Exact dimer ground states of a spin-½ chain with two dimers and a lone spin per cell

Each cell n ∈ ℤ has spins aₙ, bₙ, cₙ, dₙ and fₙ of length ½ (ħ = 1), in that order. With Tₙ = aₙ + bₙ and Uₙ = cₙ + dₙ,

H = D + λV, D = Σₙ [0.5 Tₙ² + 0.5 Uₙ²], V = Σₙ [fₙ·Tₙ₊₁ + cₙ·Tₙ + fₙ·Tₙ + aₙ₊₁·Uₙ + 2 bₙ₊₁·Uₙ].

Singlets on these dimers have energy 0. Bracket the range −λ₋ ≤ λ ≤ λ₊ in which no state is lower.

Bounds are rounded outwards (lower ones down, upper ones up). Percentages come from the printed bounds.

If C is a spin, or a sum of spins, outside a dimer of total spin T, and has length at most ℓ, then −r T²/2 ≤ C·T ≤ ℓ T²/2, with r = 1 for ℓ = ½ and ℓ + 1 otherwise, the triplet being the worst case. H ≥ 0 as long as each dimer's term in D pays for its terms in λV.

For λ > 0, the terms of V, grouped by dimer, obey (fₙ₋₁ + cₙ + fₙ)·Tₙ ≥ −(5/2) Tₙ²/2 and (aₙ₊₁ + bₙ₊₁)·Uₙ + bₙ₊₁·Uₙ ≥ −(2 + 1) Uₙ²/2, so λ₊ ≥ 1/3. H is also the sum of the translates of

0.5 T₂² + 0.4 U₁² + 0.1 U₂² + λ[f₁·T₂ + c₂·T₂ + f₂·T₂ + a₂·U₁ + 2 b₂·U₁],

which on c₁…f₂ first turns negative at |λ| = 0.4217 for total spin 0, 0.4280 for 1, 0.4595 for 2 and 1.1378 for 3 (and no sooner for any other), so λ₊ ≥ 0.421.

Any state with ⟨λV⟩ < 0 wins once |λ| > ⟨D⟩/|⟨V⟩|. Trial states that gained little or nothing are left out. As a product state that repeats every two cells, couple a₁ with b₁ to a singlet, so that ⟨a₁·b₁⟩ = −3/4; likewise c₁ with d₁; likewise f₁ with a₂; likewise b₂ with f₂; likewise c₂ with d₂. Per cell this has ⟨D⟩ = 3/8 and ⟨V⟩ = −3/4, so λ₊ ≤ 1/2. The best state of a finite run, with singlets and unpolarized lone spins elsewhere, gives λ₊ ≤ 0.4597 on f₁…f₂ (total spin 0), 0.4572 on f₁…b₃ (0), 0.4569 on f₁…d₃ (0) and 0.4549 on f₁…f₃ (½). The shares printed above for c₁…f₂ are rounded, so its optimized bound below is higher. Sharing each term among its copies in a cluster, equally or optimally, gives these lower bounds on λ₊:

best cluster tried of each length | equal shares | optimized | short of 0.4549 by | time
a₁…b₂ | 0.397 | 0.407 | 11% | 0.02 s
c₁…f₂ | 0.364 | 0.423 | 7.0% | 0.03 s
c₁…a₃ | 0.377 | 0.425 | 6.6% | 0.04 s
c₁…b₃ | 0.288 | 0.438 | 3.7% | 0.1 s
f₁…f₃ | 0.3009 | 0.441 | 3.1% | 0.5 s
a₁…b₃ | 0.312 | 0.442 | 2.8% | 2 s

So 0.442 ≤ λ₊ ≤ 0.4549. The lower bound comes from the row a₁…b₃, and the upper from the finite run f₁…f₃, by separate certificates that are not printed.

For λ < 0, the terms of −V, grouped by dimer, obey −(fₙ₋₁ + cₙ + fₙ)·Tₙ ≥ −(3/2) Tₙ²/2 and −(aₙ₊₁ + bₙ₊₁)·Uₙ − bₙ₊₁·Uₙ ≥ −(1 + 1/2) Uₙ²/2, so λ₋ ≥ 2/3.

As a product state that repeats every cell, point a₁, b₁, c₁, d₁, f₁ up. Per cell this has ⟨D⟩ = 2 and ⟨V⟩ = 3, so λ₋ ≤ 2/3. So λ₋ = 2/3 exactly.